Bounds on the magnetization curve of the mixed-spin (1/2, 1) Heisenberg antiferromagnet on a bond-depleted body-centred cubic lattice, J = (1/2, 1/2, 1, 1)

Spins 1/2 (A sites) and 1 (B sites) sit on an infinite body-centred cubic lattice with 1/5 of its bonds removed. Its 3D cell has five sites (A1 to A4, B), and A2(−1,0,0) is A2 shifted by (−1,0,0) cells. Each cell's 16 bonds form four symmetry classes:
class 1, J₁ = 1/2: A1–A2, A1–A2(−1,0,0), A3–A4, A3–A4(1,0,0) (making chains)
class 2, J₂ = 1/2: A1–A3, A1–A4(0,−1,0), A2–A3(−1,0,−1), A2–A4(1,−1,−1) (making chains)
class 3, J₃ = 1: A1–A3(−1,0,0), A1–A4(1,−1,0), A2–A3(0,0,−1), A2–A4(0,−1,−1) (making chains)
class 4, J₄ = 1: A1–B(0,−1,0), A2–B, A3–B, A4–B(0,0,1) (making four-arm stars)
H = Σ J Sᵢ·Sⱼ − h Σ Sᶻᵢ counts each bond once, with ħ = 1. Bound the ground-state energy per site e at every h ≥ 0, and the field h* at which all spins become polarized.

Decimal bounds and ranges are rounded outwards (lower ends down, upper ends up). Gaps come from the rounded bounds.

Let c₁, c₂, c₃, c₄ be the mean of ⟨S·S⟩ over each class, and m that of ⟨Sᶻ⟩, which by site letter is m = (4/5)m(A) + (1/5)m(B). Then e = (2/5)c₁ + (2/5)c₂ + (4/5)c₃ + (4/5)c₄ − hm. A piece with total spin T has Tᶻ ≤ T, so any rising line under its levels, plotted against T, is an operator inequality in Tᶻ. Averaged over the piece's symmetry copies, it holds for these means in any state. S₁, S₂, … are a piece's spins as listed, and a sum of spins shares its letter with its quantum number.

The bond A1–A2 has levels −3/4, 1/4 at T = 0, 1, so c₁ ≥ max[−3/4, 2m(A) − 3/4].
The bond A1–A3 likewise gives c₂ ≥ max[−3/4, 2m(A) − 3/4].
The bond A1–A3(−1,0,0) likewise gives c₃ ≥ max[−3/4, 2m(A) − 3/4].
The bond A1–B(0,−1,0) has levels −1, 1/2 at T = 1/2, 3/2, so c₄ ≥ max[−1, (3/2)m(A) + (3/2)m(B) − 7/4].
(a) On the seven-arm star {A1, A2, A3, A2(−1,0,0), A3(−1,0,0), A4(0,−1,0), A4(1,−1,0), B(0,−1,0)}, K = S₂+…+S₈ and T = S₁+K give S₁·K = (1/2)T(T+1) − (1/2)K(K+1) − 3/8. Its lowest level for each T is −1, −3/2, −2, −5/2, 2 at T = 1/2, 3/2, 5/2, 7/2, 9/2, and Tᶻ averages to 7m(A) + m(B). So
  2c₁ + 2c₂ + 2c₃ + c₄ ≥ max[−5/2, (63/2)m(A) + (9/2)m(B) − 73/4].
(b) On the four-arm star {B, A2, A3, A1(0,1,0), A4(0,0,−1)}, K = S₂+S₃+S₄+S₅ and T = S₁+K give S₁·K = (1/2)T(T+1) − (1/2)K(K+1) − 1. Its lowest level for each T is −2, −3, −1, 2 at T = 0, 1, 2, 3, and Tᶻ averages to 4m(A) + m(B). So
  4c₄ ≥ max[−3, 8m(A) + 2m(B) − 5, 12m(A) + 3m(B) − 7].
(c) On the square {A2, A3, A1, B} (opposite corners first), K = S₁+S₂, L = S₃+S₄ and T = K+L give K·L = (1/2)T(T+1) − (1/2)L(L+1) − (1/2)K(K+1). Its lowest level for each T is −5/2, −1, 3/2 at T = 1/2, 3/2, 5/2, and Tᶻ averages to 3m(A) + m(B). So
  c₁ + c₂ + 2c₄ ≥ max[−5/2, (9/2)m(A) + (3/2)m(B) − 13/4, (15/2)m(A) + (5/2)m(B) − 19/4].

Minimizing e under these, with c₁ ≤ 1/4, c₂ ≤ 1/4, c₃ ≤ 1/4, c₄ ≤ 1/2, |m(A)| ≤ 1/2 and |m(B)| ≤ 1, gives a broken line:
h | optimal c₁, c₂, c₃, c₄ | optimal m(A), m(B) | e ≥
0 to 4/3 | 1/4, −3/8, −3/4, −3/4 | 0, 2/3 | −5/4 − (2/15)h
4/3 to 43/18 | 13/72, −19/36, −19/36, −3/4 | 1/9, 5/9 | −209/180 − (1/5)h
43/18 to 102/29 | 11/124, −61/124, −61/124, −22/31 | 4/31, 35/62 | −174/155 − (67/310)h
102/29 to 36/7 | −17/44, −17/44, −17/44, −2/11 | 2/11, 19/22 | −42/55 − (7/22)h
36/7 to 28/5 | −1/4, −1/4, −1/4, −1/4 | 1/4, 3/4 | −3/5 − (7/20)h
above 28/5 | 1/4, 1/4, 1/4, 1/2 | 1/2, 1 | 4/5 − (3/5)h
As e is concave in h, and its slope is at least −3/5, only the corners need proof, each by a positive combination of the inequalities. For example:
  h = 0: e = (2/5)c₃ + (1/5)(2c₁ + 2c₂ + 2c₃ + c₄) + (3/5)c₄ ≥ −3/10 − 1/2 − 9/20 = −5/4
  h = 102/29: e = (96/145)(c₃ − 2m(A)) + (3/29)(2c₄ − 3m(A) − 3m(B)) + (2/29)(2c₁ + 2c₂ + 2c₃ + c₄) + (19/145)(2c₁ + 2c₂ + 4c₄ − 9m(A) − 3m(B)) ≥ −72/145 − 21/58 − 5/29 − 247/290 = −273/145
  h = 28/5: e = (6/25)(c₁ − 2m(A)) + (6/25)(c₂ − 2m(A)) + (4/5)(c₃ − 2m(A)) + (6/25)(2c₄ − 3m(A) − 3m(B)) + (2/25)(2c₁ + 2c₂ + 4c₄ − 15m(A) − 5m(B)) ≥ −9/50 − 9/50 − 3/5 − 21/25 − 19/25 = −64/25

Trial states give upper bounds. In the cone state the spins have azimuth 0° at A1, 180° at A2, 180° at A3, 0° at A4, 0° at B, advancing by 0°, 180° and 180° per cell along the axes, and one polar angle θ. So e ≤ −(4/5) sin²θ + (4/5) cos²θ − (3/5)h cos θ, which is least at cos θ = (3/16)h, up to 1.
State 1 has all spins up: c₁ = 1/4, c₂ = 1/4, c₃ = 1/4, c₄ = 1/2 and m = 3/5, so e ≤ 4/5 − (3/5)h.

The pieces are added one at a time below. Gaps are relative to 0.800, the size of the trial energy at h = 0. The last column is what the inequalities allow once e is at most the trial energy, before that is rounded.
h | e ≥ from bonds | with (a) | with (b) | with (c) | e ≤ | gap | m over its saturated value
0 | −2.000 | −1.400 | −1.250 | −1.250 | −0.800 (cone) | 56% | ≤ 0.52
1 | −2.100 | −1.500 | −1.384 | −1.384 | −0.856 (cone) | 66% | ≤ 0.62
2 | −2.200 | −1.700 | −1.562 | −1.562 | −1.025 (cone) | 67% | ≤ 0.72
3 | −2.300 | −1.950 | −1.816 | −1.771 | −1.306 (cone) | 58% | 0.03 to 0.81
4 | −2.400 | −2.200 | −2.106 | −2.037 | −1.700 (cone) | 42% | 0.18 to 0.90
5 | −2.500 | −2.450 | −2.395 | −2.355 | −2.206 (cone) | 19% | 0.36 to 0.99

Above h = 28/5 the lower bound equals the polarized state's energy, so h* ≤ 28/5. The cone is lower than that state up to h = 16/3. Small tilts εu, with u = −2, 2, 2, −2, −1 on A1, A2, A3, A4, B and reversed with each step along the second or third axis, do better. As Σ(uᵢ − uⱼ)² is 64, 64, 64 and 36 by class, they change a cell's energy by ε²/2 times hΣSᵢuᵢ² − ΣJSᵢSⱼ(uᵢ − uⱼ)² = 9h − 50, which is negative for h < 50/9. So 5.555 ≤ h* ≤ 5.600.